21 free fermions in a polyomino of 16 squares

· · · · A ·
B C D E F G
H I J K L ·
M N O P · ·

A to P are unit squares. Spinless fermions fill the lowest 21 levels λₙ of the continuum −∇² in their union, which has hard walls. Bound each level and the total energy. Which level is sin πx sin πy?

Bounds are rounded outwards (lower ones down, upper ones up). Gaps and percentages come from the printed bounds.

With area 16, the Li–Yau bound on the sum is 2π×21²/16 ≥ 173.1. Cutting the region into rectangles, and freeing each side that isn't entirely wall, lowers every level. A rectangle's levels are π² times the sum of (half-waves/length)² along x and y:

piece | size | hard on | levels/π²
A | 1×1 | left, right, top | 1 + (1/2)² = 5/4; too high: 1 + (3/2)² = 13/4
BCDEHIJKMNOP | 4×3 | left, bottom, top | (1/8)² + (1/3)² = 73/576; (3/8)² + (1/3)² = 145/576; (1/8)² + (2/3)² = 265/576; (5/8)² + (1/3)² = 289/576; (3/8)² + (2/3)² = 337/576; (5/8)² + (2/3)² = 481/576; (7/8)² + (1/3)² = 505/576; (1/8)² + 1 = 65/64; (3/8)² + 1 = 73/64; (7/8)² + (2/3)² = 697/576; (9/8)² + (1/3)² = 793/576; (5/8)² + 1 = 89/64; (9/8)² + (2/3)² = 985/576; (7/8)² + 1 = 113/64; too high: (1/8)² + (4/3)² = 1033/576
FL | 1×2 | bottom | 0 + (1/4)² = 1/16; 0 + (3/4)² = 9/16; 1 + (1/4)² = 17/16; 0 + (5/4)² = 25/16; 1 + (3/4)² = 25/16; too high: 1 + (5/4)² = 41/16
G | 1×1 | right, bottom, top | (1/2)² + 1 = 5/4; too high: (3/2)² + 1 = 13/4

Hard partitions raise every level:

piece | size | levels/π²
AFL | 1×3 | 1 + (1/3)² = 10/9; 1 + (2/3)² = 13/9; 1 + 1 = 2; too high: 1 + (4/3)² = 25/9
BCDEHIJKMNOP | 4×3 | (1/4)² + (1/3)² = 25/144; (1/2)² + (1/3)² = 13/36; (1/4)² + (2/3)² = 73/144; (3/4)² + (1/3)² = 97/144; (1/2)² + (2/3)² = 25/36; (3/4)² + (2/3)² = 145/144; (1/4)² + 1 = 17/16; 1 + (1/3)² = 10/9; (1/2)² + 1 = 5/4; 1 + (2/3)² = 13/9; (3/4)² + 1 = 25/16; (5/4)² + (1/3)² = 241/144; (1/4)² + (4/3)² = 265/144; 1 + 1 = 2; (5/4)² + (2/3)² = 289/144; (1/2)² + (4/3)² = 73/36; (3/4)² + (4/3)² = 337/144; too high: (3/2)² + (1/3)² = 85/36
G | 1×1 | 1 + 1 = 2; too high: 1 + 2² = 5

Crouzeix–Raviart levels μₙ on triangles of diameter at most h give 1/λₙ ≤ 1/μₙ + (0.1893h)² (Liu). This proves λ₂₄ ≥ 23.7, which lets the Lehmann–Goerisch method turn 23 piecewise polynomial Ritz functions into lower bounds. Level by level, there are four lower bounds and two upper ones:

n | ≥ cut | ≥ enclosing 6×4 box | ≥ Liu | ≥ Lehmann | ≤ Ritz | ≤ partitioned
1 | 0.61 | 0.89 | 1.59 | 1.6028 | 1.6029 | 1.72
2 | 1.25 | 1.71 | 2.96 | 2.9872 | 2.9873 | 3.57
3 | 2.48 | 2.74 | 4.52 | 4.5649 | 4.5650 | 5.01
4 | 4.54 | 3.08 | 5.07 | 5.1025 | 5.1026 | 6.65
5 | 4.95 | 3.56 | 6.53 | 6.5964 | 6.5965 | 6.86
6 | 5.55 | 4.93 | 6.98 | 7.0516 | 7.0517 | 9.94
7 | 5.77 | 5.00 | 9.15 | 9.2763 | 9.2765 | 10.49
8 | 8.24 | 5.82 | 9.57 | 9.6832 | 9.6833 | 10.97
9 | 8.65 | 6.64 | 10.38 | 10.4664 | 10.4665 | 10.97
10 | 10.02 | 6.85 | 11.45 | 11.5840 | 11.5841 | 12.34
11 | 10.48 | 7.47 | 12.05 | 12.1961 | 12.1962 | 14.26
12 | 11.25 | 8.01 | 12.99 | 13.1918 | 13.1920 | 14.26
13 | 11.94 | 9.32 | 14.36 | 14.6090 | 14.6092 | 15.43
14 | 12.33 | 9.93 | 14.71 | 14.9279 | 14.9280 | 16.52
15 | 12.33 | 10.14 | 15.86 | 16.0821 | 16.0824 | 18.17
16 | 13.58 | 10.48 | 16.39 | 16.6657 | 16.6659 | 19.74
17 | 13.72 | 10.96 | 17.87 | 18.1100 | 18.1114 | 19.74
18 | 15.42 | 12.33 | 18.81 | 19.1411 | 19.1419 | 19.74
19 | 15.42 | 12.33 | 19.35 | 19.7391 | 19.7393 | 19.81
20 | 16.87 | 12.40 | 19.49 | 19.8139 | 19.8160 | 20.02
21 | 17.42 | 14.05 | 20.76 | 21.1580 | 21.1622 | 23.10

Below, bracketing sums the cut and partitioned columns, and the finer Liu row and the last row sum theirs. The other rows are separate runs. Rows with a polynomial degree use Lehmann–Goerisch and Ritz, on meshes that are plain or graded towards the re-entrant corners. Liu's totals are compared with the last upper bound.

method | size | total ≥ | total ≤ | gap/upper | time
bracketing | 4 and 3 pieces | 202 | 280 | 28% | –
Liu, h = 0.50 | 364 edges | 208.9 | – | 18% | 80 ms
Liu, h = 0.13 | 6064 edges | 250.8 | – | 1.5% | 1.2 s
degree 2 | 109 functions | no bound, as Ritz value 23 is 26.69 | 274.9 | – | 10 ms
degree 3 | 259 functions | 244 | 257 | 5.1% | 40 ms
degree 3, graded | 667 functions | 249.1 | 255.5 | 2.5% | 80 ms
degree 5, graded | 3071 functions | 254.550 | 254.561 | 0.0043% | 0.4 s

The function sin πx sin πy vanishes on every grid line, so 2π² = 19.739… is an exact level. Only the enclosure of λ₁₉ contains it, so it is that level, and simple. It has 16 nodal domains, where Courant's theorem allows 19.